One proton and six neutrons in the 0g9/2 shell with a repulsion in J = 8 pairs alone: bounds on the lowest I = 27/2, T = 5/2 level

One proton and six neutrons occupy one j = 9/2 orbit, a finite basis of 20 states. In MeV,
H = n₈,
where n_J counts the pairs of angular momentum J = 0, …, 9 (isospin 1 for even J, 0 for odd). The lowest level thus has as few J = 8 pairs as its quantum numbers permit. Bound E, the lowest of the three levels with total spin I = 27/2 and isospin T = 5/2.

Bounds are rounded outwards (lower ones down, upper ones up), and the certificate's collected terms down. Gaps and percentages come from the printed numbers.

⟨H⟩ depends only on the mean n_J ≥ 0, so minimizing it under any conditions that every state obeys bounds E from below. There are 7·6/2 = 21 pairs, so E ≥ 21·0 = 0. Written as a sum over pairs, T² fixes Y = n₀ + n₂ + n₄ + n₆ + n₈ at T(T + 1)/2 + 3·7·5/8 = 35/2. Likewise I² fixes X = 2 n₁ + 6 n₂ + 12 n₃ + 20 n₄ + 30 n₅ + 42 n₆ + 56 n₇ + 72 n₈ + 90 n₉ at I(I + 1) + 7·5·j(j + 1) = 783/4 + 3465/4 = 1062. These sum rules give 0.40, at n₆ = 171/10, n₈ = 2/5 and n₉ = 7/2.

The square of the rank-k multipole operator (k = 2, …, 9) can't be negative. Recoupled into pairs, it is G_k = 7 + 2 Σ R_k(J) n_J ≥ 0, with R_k(J) = −10(−1)^J{9/2 9/2 J; 9/2 9/2 k} (a 6j symbol). The isovector one (k ≥ 1) is G′_k = 21 + 2 (Σ_(J even) − 3 Σ_(J odd)) R_k(J) n_J ≥ 0. The SO(5) quasi-spin Casimir gives n₀ = [(7 − v)(19 − v)/4 + t(t + 1) − 35/4]/10 at seniority v and reduced isospin t. State counting allows (v, t) = (5, 3/2), so n₀ = 1/5.

Of these 19 inequalities the minimum violates six. Each step imposes the violated one that raises the bound most. Only the closest runners-up are named, and bounds come from the unrounded minima.
1. G₆ = 7 + (858 n₀ + 130 n₁ − 416 n₂ − 160 n₃ + 328 n₄ + 104 n₅ − 365 n₆ + 247 n₇ − 75 n₈ + 9 n₉)/429 is −83/11 there. Imposing G₆ ≥ 0 gives E ≥ 3.02, at n₄ ≈ 3.574, n₆ ≈ 10.905, n₈ = 287/95 and n₉ = 7/2. In its place, G₂ (which was −5.9) would give 2.56, G₇ (which was −2.8) would give 1.96 and G′₂ (which was −7.2) would give 1.58.
2. G₇ = 7 − (43758 n₀ − 5746 n₁ − 21216 n₂ + 11424 n₃ + 11288 n₄ − 19176 n₅ + 12597 n₆ − 4603 n₇ + 927 n₈ − 81 n₉)/21879 is −1.24 there. Imposing G₇ ≥ 0 gives E ≥ 3.60, at n₂ ≈ 0.607, n₄ ≈ 3.37, n₆ ≈ 9.91, n₈ ≈ 3.60 and n₉ = 7/2. In its place, G′₂ (which was −2.0) would give 3.15, G′₁ (which was −1.0) would give 3.14 and G₂ (which was −0.75) would give 3.07.
3. Imposing n₀ ≥ 1/5 gives E ≥ 3.76, at n₀ = 1/5, n₂ ≈ 0.753, n₄ ≈ 2.97, n₆ ≈ 9.82, n₈ ≈ 3.76 and n₉ = 7/2. In its place, G′₁ (which was −1.0) would give 3.67.
4. G′₁ = 21 − (198 n₀ − 570 n₁ + 174 n₂ − 450 n₃ + 118 n₄ − 234 n₅ + 30 n₆ + 78 n₇ − 90 n₈ + 486 n₉)/99 is −1.00 there. Imposing G′₁ ≥ 0 gives E ≥ 3.83, at n₀ = 1/5, n₂ ≈ 0.672, n₄ ≈ 2.92, n₅ ≈ 0.103, n₆ ≈ 9.88, n₈ ≈ 3.83 and n₉ ≈ 3.40.
Now all 19 hold. For a certificate, subtract the conditions with rounded multipliers, collect terms, and give all 21 pairs the lowest coefficient:
H ≥ H − 0.2468 G₆ − 0.4709 G₇ − 0.782 (n₀ − 1/5) − 0.07202 G′₁ − 0.9478 (Y − 35/2) − 0.01649 (X − 1062)
≥ 27.7189 − 1.1376 n₀ − 0.6461 n₁ − 1.1375 n₂ − 0.1874 n₃ − 1.1376 n₄ − 1.1375 n₅ − 1.1375 n₆ − 1.1079 n₇ − 1.1375 n₈ − 1.1375 n₉
≥ 27.7189 − 21·1.1376 ≥ 3.82. The unrounded certificate, which isn't printed, proves the stronger 3.83.
Leaving out one group at a time, the linear program falls to 2.59 without the even-rank G_k, to 3.48 without the odd-rank G_k, to 3.67 without seniority and to 3.76 without the G′_k.

Trial states in this sector bound E from above. One of greatest G₂, with n_J ≈ 0.20, 0.29, 1.97, 0.18, 2.65, 0.38, 4.68, 0.82, 8.00, 1.83, gives E ≤ 8.01. The best I = 27/2, T = 5/2 vector in 7 determinants (10 ms), with n_J ≈ 0.20, 0.02, 1.26, 0.11, 3.30, 0.52, 5.55, 1.06, 7.20, 1.79, gives E ≤ 7.20. The best vector's excess of 3.38 MeV over 3.82 comes from the certificate's terms (multiplier times value in the unrounded state), led by 0.4709·3.25 for G₇ (45%), 0.2468·3.47 for G₆ (25%), 0.07202·11.6 for G′₁ (25%) and 0.9502·0.110 for n₃ (3%).

For O of the form a†a†a† (T1) or a†a†a (T2), the three-body terms of O†O + OO† ≥ 0 cancel, which leaves 49 matrix conditions on the n_J, of size ≤ 10. Step 4 violates ten, above all T2 at rank 7/2 and isospin 1/2. That one implies 3 n₀ + 60 n₁ + 15 n₂ + 82 n₃ − 7 n₄ + 112 n₅ − 10 n₆ + 30 n₇ + 23 n₈ − 53 n₉ ≥ 0, where step 4 has −189, and this cut alone gives 5.20. With all 49, a minimum (uncertified) has n_J ≈ 0.20, 0.00, 1.08, 0.00, 2.91, 0.60, 7.42, 0.50, 5.88, 2.40.
conditions | E ≥ | gap | time
sum rules | 0.40 | 680% | <1 ms
linear program | 3.83 | 337% | 5 ms
+ T1 | 3.83 | 337% | 30 ms
+ T2 | 5.88 | 132% | 80 ms
Gaps to the upper bound are shares of the 1 MeV spread of the pair energies. So 5.88 ≤ E ≤ 7.20 MeV, with the lower bound from the T2 row, whose own certificate isn't printed.

For 7 nucleons and I = 27/2, each isospin has its own value of Y, and so its own two lower bounds and upper bound:
T | levels | linear program | + T1, T2 | E ≤
1/2 | 32 | 0.74 | 2.50 | 3.42
3/2 | 19 | 1.77 | 3.65 | 5.11
5/2 | 3 | 3.83 | 5.88 | 7.20
This proves that T = 1/2 lies lowest, by at least 0.23 MeV.